Searching for the best lower bound from a fixed number of operators: 4 electrons in 4 orbitals of the guanidinium ion with its C–N4 bond stretched to 2.85 Å

The guanidinium ion (CH₆N₃⁺, SMILES NC(N)=[NH2+], with its heavy atoms numbered from the left), with its C–N4 bond stretched from 1.33 to 2.85 Å. Bond lengths in Å: N1–C, C–N3 1.33. We keep 4 electrons in 4 localized RHF/cc-pVDZ orbitals, and freeze the other 28. Filled in the mean field: 1 = σ(C–N4), 2 = π(N1–C). Empty: 3 = π*(N1–C–N3), 4 = σ*(C–N4).

Let a_p and b_p remove an up and a down electron from orbital p, and E_pq = a_p†a_q + b_p†b_q. Then H = Σ h_pq E_pq + ½ Σ (pq|rs) (E_pq E_rs − δ_qr E_ps) is defined by these rounded integrals, with h_pq = h_qp and (pq|rs) = (qp|rs) = (rs|pq). Any others are set to zero. That can drop small repulsion integrals, apart from their mean field, which we add to h. With that and the rounding, this H is only a model of the active space. Energies are in millihartree.
h11 = −1659, h22 = −1815, h33 = −1437, h44 = −1276, h14 = −219, h23 = 5
(11|11) = 468, (11|22) = 273, (11|33) = 385, (11|44) = 424, (22|22) = 586, (22|33) = 410, (22|44) = 223, (33|33) = 522, (33|44) = 294, (44|44) = 536
(12|12) = 6, (13|13) = 36, (14|14) = 166, (23|23) = 86, (24|24) = 3, (34|34) = 15
(11|14) = 70, (11|23) = −57, (22|14) = 76, (22|23) = 95, (33|14) = 135, (33|23) = −50, (44|14) = −77, (44|23) = −35
(12|13) = −14, (12|24) = 3, (12|34) = −9, (13|24) = −7, (13|34) = 23, (14|23) = −29, (24|34) = −5

E₀ is the lowest energy of this finite-basis H for 4 electrons with total spin 0. ⟨H⟩ is linear in the moments γ_pq = ⟨E_pq⟩ and Γ(pq|rs) = ⟨E_pq E_rs⟩ − δ_qr γ_ps, the spin-free one- and two-electron reduced density matrices (RDMs). As H is real, we can take the state to be real, with γ_pq = γ_qp and Γ(pq|rs) = Γ(rs|pq) = Γ(qp|sr). Minimizing ⟨H⟩ over all values of the moments that meet a chosen set of necessary conditions is a semidefinite program, and gives a lower bound (the variational 2-RDM method, or bootstrap).

Our operators are the excitations E_pq, the triplet excitations M_pq = √6 b_p†a_q, the singlet pairs S_pq = b_q a_p + b_p a_q, the triplet pairs T_pq = √6 a_q a_p, the hole pairs S† and T†, and c_p = √2 a_p and c†. The square roots only clear fractions. Averaging a state over all directions of its spin leaves γ and Γ unchanged, so we always do so, for trial states too. Then γ and Γ determine the averages of our operators' products. Normal ordering gives
⟨E_pq†E_rs⟩ = δ_pr γ_qs + Γ(qp|rs)
⟨M_pq†M_rs⟩ = 3δ_pr γ_qs − Γ(qp|rs) − 2Γ(qs|rp)
⟨S_pq†S_rs⟩ = Γ(pr|qs) + Γ(ps|qr)
⟨T_pq†T_rs⟩ = Γ(pr|qs) − Γ(ps|qr)
For holes, add 2δ_pq w_rs + 2δ_rs w_pq − δ_ps w_rq − δ_rq w_ps to each Γ(pq|rs), where w = δ − γ.

The N-representability conditions that we impose are:
- Sum rules, two for the number of electrons and one for the total spin: R = Σ γ_pp − 4, R_pq = Σ_r Γ(pq|rr) − 3γ_pq and V_pq = Σ_r Γ(pr|rq) are zero.
- Box bounds: 0 ≤ γ_pp ≤ 2, 0 ≤ Γ(pp|qq) ≤ 4, and any other γ is within ±1 and Γ within ±2.
- ⟨A†A⟩ ≥ 0 for each single operator A above.
- The square O†O has ⟨O†O⟩ ≥ 0 for every real combination O of the operators in a chosen basis, so that their moment matrix ⟨A†B⟩ is positive semidefinite. It has a block for each type of operator, and the constant 1 counts as type E. Complete blocks give the P (S, T), Q (S†, T†) and G (E, M) conditions.

This H is small enough to diagonalize, so we do that first. To make a trial state, we take the main kets of the exact lowest state, and optimize and round their amplitudes. This trial state, which we don't normalize, gives an upper bound. In its kets, pq creates the singlet pair a_p†b_q† + a_q†b_p†, and pp creates a_p†b_p†.
ψ = 100|11 22⟩ − 28|22 44⟩ − 10|14 22⟩ − 9|11 33⟩ − 4|11 23⟩ + 4|14 23⟩ + 3|13 24⟩ − 3|22 33⟩ + 3|33 44⟩ + 2|14 33⟩ + 2|23 44⟩
Its energy is U ≈ −4872.748, and its correlation energy, counted from its first ket, is 59. The orbitals hold 1.83, 1.97, 0.03 and 0.17 electrons. By the gap we mean U minus the lower bound, and by a gain or loss a rise or fall of the lower bound. We also solve with complete blocks beforehand, and use that bound and E₀ to judge our progress and decide when to stop.

We start with an empty basis. The bound is then −7858.

We may add 10 operators, and want the smallest gap. We first choose them greedily. At each step we look for single operators or small groups that would rule out the current minimizer, and shortlist them, mainly by cheap estimates that use ψ. We try each candidate by solving again, and keep the one that raises the bound most per operator. Those that we show or work through are picked afterwards: the winner, and a sample that favours large gains and violations. Choices are made before rounding, and ties or very near ties are broken arbitrarily. Gains, losses and computed bounds follow from the rounded gaps, so a very small gain or loss shows as zero. Moments, matrix entries, weights and other diagnostics are each rounded from unrounded values, so they can disagree in the last digits, or show as zero when small. Numbers are computed in floating point unless they are called proved. Proved bounds are rounded outwards, and the windows between them come from the printed numbers. By the minimizer we mean the optimal moments, taken near their analytic centre if they aren't unique.

The dual solution is a certificate: it writes ⟨H⟩ as the bound plus nonnegative terms, such as weighted squares. A term's slack is its value in ψ, so the slacks add up to the gap and show where the bound, or ψ, falls short. In a tight certificate, an operator's square can therefore have a large weight only if the operator nearly annihilates ψ. A certificate's split into squares isn't unique, so squares that we quote in different places can come from different splits. In tables, O combines the new operators, and perhaps some already in the basis, so that its square has a negative average at the minimizer.

Step 1. The gap is 2985. We try 22 candidates, and show 10.
Terms with most slack, taking at most one from each block: 300(2 − Γ(14|44)) has 583; 276(2 + Γ(22|23)) has 528.
The off-diagonal moments that lower the minimizer's energy most, relative to ψ, are Γ(14|33) = −2 (−0.01 in ψ; coefficient 270 in ⟨H⟩, counting every term with this moment), Γ(22|23) = −2 (−0.09 in ψ; coefficient 190 in ⟨H⟩), Γ(14|44) = 2 (0.05 in ψ; coefficient −154 in ⟨H⟩) and Γ(14|22) = −2 (−0.26 in ψ; coefficient 152 in ⟨H⟩).
add | O | ⟨O†O⟩ | in ψ | gain
E14, E33 | E14 + E33 | −4.0 | 0.22 | 248
E14, E44 | E14 − E44 | −4.0 | 0.39 | 452
M13, M43 | M13 − M43 | −12 | 0.1 | 332
M14, M22, M23 | M22 − M23 − 0.9 M14 | −40 | 0.3 | 840
M14, M44 | M14 + M44 | −12 | 0.2 | 612
M22, M23 | M22 − M23 | −18 | <0.1 | 750
M22, M23, M33 | M23 − 0.8 M22 + 0.6 M33 | −22 | <0.1 | 780
S14, S44 | S14 − S44 | −8.0 | 0.12 | 612
S22, S23 | S23 + 0.6 S22 | −3.4 | 1.2 | 501
S22†, S23† | S22† + S23† | −12 | <0.1 | 750
We keep M22 and M23. Since M23 puts an electron into the nearly full π(N1–C), it nearly annihilates ψ, and its square averages to only 0.057 there. The new certificate has M23 in the square of M23 − 0.93 M22, with weight 52.

Step 2. The gap is 2235. We try 22 candidates, and show 12.
Terms with most slack: 300(2 − Γ(14|44)) has 583; 166(2 + Γ(14|14)) has 248.
(a) The minimizer has Γ(14|44) = 2 (0.05 in ψ; coefficient −154 in ⟨H⟩), Γ(11|44) = 0, Γ(14|41) = 0 and Γ(44|44) = 0. For O = S14 − S44,
⟨O†O⟩ = [Γ(11|44) + Γ(14|41)] + 2Γ(44|44) − 4Γ(14|44) = 0.00 + 0.00 − 8.00 = −8.00, against 0.12 in ψ.
Adding S14 and S44 would constrain Γ(14|44), whose box-bound term has slack 583. They gain 612.
(b) The minimizer has Γ(12|24) = −2 (0.13 in ψ; coefficient 6 in ⟨H⟩), Γ(14|22) = −2 (−0.26 in ψ; coefficient 152 in ⟨H⟩), γ22 = 2, γ44 = 0 and Γ(22|22) = 2. For O = M14 − M22,
⟨O†O⟩ = [3γ44 − 2Γ(11|44) − Γ(14|41)] + [3γ22 − 3Γ(22|22)] + 2[2Γ(12|24) + Γ(14|22)] = 0.00 + 0.00 − 12.00 = −12.00, against 0.5 in ψ.
Adding M14 would constrain Γ(14|32), Γ(12|34), Γ(12|24) and Γ(14|22), whose box-bound terms have slack 117 + 35 + 14 + 10 = 176. It gains 90.
Gains from other candidates: E14, E23 and E44 → 550; E14 and E33 → 221; E14 and E41 → 236; E14 and E44 → 387; M11 and M14 → 164; M11, M14 and M33 → 605; M11, M33 and M41 → 384; M14 and M33 → 276; M32 → 157; S11† and S44† → 272.
We keep S14 and S44. The new certificate has S44 in the square of S14 − 0.93 S44, with weight 82.

Steps 3 to 7, showing only what we keep:
step | gap | add | O | ⟨O†O⟩ | in ψ | gain
3 | 1623 | S11 | S14 − 0.6 S11 | −3.4 | 1.8 | 309
4 | 1314 | S33 | S14 + S33 | −7.8 | 0.10 | 188
5 | 1126 | S22 | S22 + 0.9 S14 + 0.9 S33 | −11 | 3.4 | 169
6 | 957 | S23 | S14 − S23 | −8.0 | 0.05 | 172
7 | 785 | M11, M14 | M23 + 0.8 M11 + 0.8 M14 | −21 | 0.5 | 216

With 10 operators added, the bound is −5442 and the gap is 569.

Later choices can make earlier ones redundant, so we next try swaps. We take out each of the added operators in turn, try up to 20 likely others in its place, and list the best of them. For up to seven rounds we make the best swap, unless it gains very little. After the first round, a table may show only the best swap and a random sample of the others.

Swap 1. The gap is 569.
Slack in each block or other part of the certificate, leaving out any that rounds to zero: box bounds 516, single operators 15, M 11, S 27.
take out | gap without it | put in | gap then
M11 | 684 | M33 | 603
M14 | 734 | M41 | 670
M22 | 931 | M44 | 672
M23 | 944 | M32 | 861
S11 | 956 | M41 | 683
S14 | 1444 | M33 | 824
S22 | 754 | M32 | 609
S23 | 729 | M41 | 682
S33 | 913 | M32 | 725
S44 | 1616 | M33 | 1052
These swaps would gain very little, if anything, so we stop.

A greedy search favours the blocks that it has already opened. So for each block that lacks more than 4 operators at the start, we also try filling it first, and using the others only once it stops gaining. In both stages we undo any last steps that gain little per operator. These are the operators picked, with the gap after each:
Block E first: E14 and E44 → 2533; E41 → 2202; E23 → 1908; E33 → 1443; E22 → 1153; the constant → 736; E32 → 581; E13 and E43 → 503.
Block M first: M22 and M23 → 2235; M11, M14, M33 and M41 → 1424; M32 → 1309; M12, M24 and M34 → 1212.
Block S first: S14 and S44 → 2373; S11, S22, S23 and S33 → 1051; S12, S13 and S34 → 771; S24 → 466.
Block S† first: S22† and S23† → 2235; S11†, S33† and S44† → 1578; S14† → 1127; S13† and S34† → 818; S12† → 684; S24† → 556.
Block T first: T24 and T34 → 2931; T12 and T13 → 2812; S14 and S44 → 2188; S11 → 1867; S22, S23 and S33 → 909.
Block T† first: T12† and T13† → 2931; T24† and T34† → 2812; S14 and S44 → 2188; S11 → 1867; S22, S23 and S33 → 909.
We also try a beam search, with a tighter shortlist. It extends each basis by only its most promising candidates, and keeps the best four such bases of each size, counting those with equal gaps as one. It picks these, with the gap after each: E14 and E44 → 2533; S22† and S23† → 1783; E41 → 1452; E23 → 1153; E33 → 814; S11†, S14† and S33† → 400.

We can also work downwards, by completing blocks and then repeatedly dropping the new operators that the certificate needs least, until few enough are left:
blocks completed | new operators | gap with them all | left after pruning | gap
E | 17 | 51.8 | 1, E11, E14, E23, E31, E32, E33, E34, E41, E44 | 526
M | 16 | 356 | M11, M13, M14, M23, M32, M33, M34, M41, M43, M44 | 893
all | 73 | 2.385 | E12, E23, E41, S11, S14, S22, S33, S44, S22†, S23† | 831

The best choice that we kept is E14, E23, E33, E41, E44, S11†, S14†, S22†, S23† and S33†, with a gap of 400 against the greedy 569. It has 0 operators in common with the greedy choice.

Completing every block, which gives all of P, Q and G, would leave a gap of 2.385. Adding the T1 and T2 conditions as well, ⟨O†O + OO†⟩ ≥ 0 for every cubic O, would leave 0.104.

For a proof in whole numbers, we take the conditions that we chose, and leave out operators or split blocks wherever that loses little. We then search for whole numbers near their sum-of-squares certificate for ⟨H⟩, by lattice reduction and simulated annealing. Each Gram matrix Z below is given by its lower triangle. It is positive semidefinite, since in Gaussian elimination every pivot is positive, and so Σ Z_AB ⟨A†B⟩ ≥ 0.

E14: 143
E44: −99 72
E41: 83 −58 52
E23: −29 22 −29 47
E33: 52 −38 26 5 33
Pivots: 143, 3.5, 3.7, 2.4, 5.1

S22†: 124
S23†: 79 98
S11†: 1 −7 35
S14†: 1 −9 −5 25
S33†: 21 4 9 11 12
Pivots: 124, 48, 34, 22, 0.08

Single squares, with |O|² = O†O: 53|E13|² + 35|S12†|² + 99|T23|²
Sum rules: −890 R + 207 R11 + 114 R14 + 31 R22 − 114 R23 + 178 R33 + 192 R44 − 43 V11 + 46 V14 + 14 V22 − 12 V23 + 26 V33 − 11 V44
Subtract the averages of all these from ⟨H⟩. For example, these coefficients of ⟨H⟩ split as follows:
γ14: −438 = −116 (E) + 20 (S†) − 342 (sum rules)
Γ(11|14): 140 = −20 (S†) + 160 (sum rules)
Γ(11|23): −114 = −114 (sum rules)
Γ(14|14): 166 = 166 (E)
Γ(14|22): 152 = 114 (sum rules) + 38 (remainder)
Γ(22|23): 190 = 316 (S†) − 126 (sum rules)
Γ(23|23): 86 = 84 (S†) + 2 (remainder)
The remainder is −4560 − 203γ22 + 2Γ(12|12) − 40Γ(12|24) − 16Γ(12|31) − 18Γ(12|34) + 2Γ(12|42) − 14Γ(13|24) + 4Γ(13|42) + 2Γ(13|43) + 38Γ(14|22) + 4Γ(22|33) + 2Γ(23|23) + 3Γ(24|24) − 10Γ(24|34) + 2Γ(24|43) + 15Γ(34|34) + 15Γ(44|44), which by the box bounds is at least −5302.
So E₀ ≥ −5302. The computed bound was −5273, so this shorter proof gives up 29.

With the trial state, we have proved −5302 ≤ E₀ ≤ −4872, a window of 430, or 7.3 times ψ's correlation energy. Our earlier diagonalization gave E₀ ≈ −4873, so the lower bound is off by 429 and the upper by 1.